Young-diagram inequalities for an SU(3) strip with four sites, one triangle, one square and one pendant site per cell

For each n ∈ ℤ, the sites aₙ, bₙ, cₙ and dₙ have three states (colours), P swaps two sites, and

H = Σₙ [P(aₙ, bₙ) + P(aₙ, cₙ) + P(bₙ, cₙ) + 2 [P(aₙ, aₙ₊₁) + P(bₙ, bₙ₊₁)] + P(cₙ, dₙ)].

Bound the ground-state energy per cell, e, in exact rationals.

Bounds are rounded outwards (lower ones down, upper ones up), but values after ≈ are rounded to the nearest. The gap and percentages come from the printed bounds.

Averaged over n, let x = ⟨P(aₙ, bₙ)⟩, y = ⟨P(aₙ, cₙ) + P(bₙ, cₙ)⟩/2, z = ⟨P(aₙ, aₙ₊₁) + P(bₙ, bₙ₊₁)⟩/2 and u = ⟨P(cₙ, dₙ)⟩, so that e = x + 2y + 4z + u. A block here is two groups of sites, with one coupling inside each and one between them. The sum P(A) of all swaps in a group equals Σ(column − row) over the boxes of its Young diagram, which has at most three rows and is written by row lengths. The swaps across are P(A; B) = P(A ∪ B) − P(A) − P(B), and α⊗β → γ gives the diagrams of A, B and A ∪ B. A block's lowest level, averaged over its images under the lattice's symmetries, is a linear inequality on the means, and a linear program combines these.

Single bonds give x ≥ −1, y ≥ −1, z ≥ −1 and u ≥ −1, so e ≥ −1 − 2 − 4 − 1 = −8. Such blocks of three gain nothing in x, y, z and u alone.

Blocks of four sites:
- P(a₁, b₂; b₁, a₂) is least for [11]⊗[2] → [211], at −2 + 1 − 1 = −2, tied with [2]⊗[11] → [211] and [2]⊗[2] → [22], so x + z ≥ −1 (the last optimum had −2).
- P(a₁, c₂, a₃; a₂) is least for [21]⊗[1] → [211], at −2 − 0 = −2, so y + 2z ≥ −2 (was −3).
- P(a₁, b₁, d₁; c₁) is least for [21]⊗[1] → [211], at −2 − 0 = −2, so 2y + u ≥ −2 (was −3).
Then e = (x + z) + (3/2)(y + 2z) + (1/4)(2y + u) + (3/4)u ≥ −1 − 3 − 1/2 − 3/4 = −21/4 = −5.25. An optimal point is x = −1/4, y = −1/2, z = −3/4, u = −1.

Blocks of five sites:
- P(a₁, b₂, c₂, a₃; a₂) is least for [22]⊗[1] → [221], at −2 − 0 = −2, tied with [31]⊗[1] → [311], so x + y + 2z ≥ −2 (was −9/4).
Then e = (x + y + 2z) + (y + 2z) + u ≥ −2 − 2 − 1 = −5. An optimal point is x = 0, y = −1/2, z = −3/4, u = −1. Such blocks of six gain nothing in x, y, z and u alone.

All two-group blocks of up to six among nine consecutive sites (ordered a₁, b₁, c₁, d₁, a₂, …), with 18 unknowns, stay at −5.

From above, take products of antisymmetrized blocks. A swap is −1 inside one, and between blocks its mean is the chance of equal colours. Periods of 1, 2 and 3 cells were searched.
- Single sites, repeated every two cells: give colour 1 to a₁, d₁, b₂, d₂, colour 2 to b₁, a₂ and colour 3 to c₁, c₂. Then x = 0, y = 0, z = 0 and u = 0, so e ≤ 0.
- Pairs, repeated every three cells: antisymmetrize c₁d₁ in colours {1, 2}, a₂a₃ in colours {2, 3}, b₂b₃ in colours {1, 2}, c₂d₂ in colours {1, 3} and c₃d₃ in colours {1, 3}; give colour 1 to a₁ and colour 3 to b₁. Then x = (0 + 2×1/4)/3 = 1/6, y = (0 + 4×1/4 + 1/2)/6 = 1/4, z = (4×0 − 2×1)/6 = −1/3 and u = −1, so e ≤ −5/3 ≈ −1.6667.
- Up to three sites, repeated every three cells: antisymmetrize a₁a₂a₃ in a singlet, b₁b₂b₃ in a singlet, c₁d₁ in colours {1, 2}, c₂d₂ in colours {1, 2} and c₃d₃ in colours {1, 2}. Then x = 1/3, y = 1/3, z = (−4×1 + 2×1/3)/6 = −5/9 and u = −1, so e ≤ −20/9 ≈ −2.2222.

Numerically, weighted clusters of 9 sites certify e ≥ −4.833 (0.6 s for the best cluster tried), and a matrix-product state of bond dimension 32 certifies e ≤ −3.339 (5 s). The gap between the rational bounds −5 and −20/9 is 2.78, about 46% of the best upper bound's depth below the infinite-temperature energy of 8/3.

The matrix-product state has x = 0.018, y = −0.149, z = −0.549 and u = −0.865 (uncertified).

With coupling J on the x, y and u bonds, e = Jx + 2Jy + 4z + Ju. The inequalities above give:

J | optimal x, y, z, u | e ≥
0 to 1 | 0, 0, −1, −1 | −4 − J
1 to 2 | 0, −1/2, −3/4, −1 | −3 − 2J
2 to 4 | −1/2, −1/2, −1/2, −1 | −2 − (5/2)J
4 to 8 | −1, −1, 0, 0 | −3J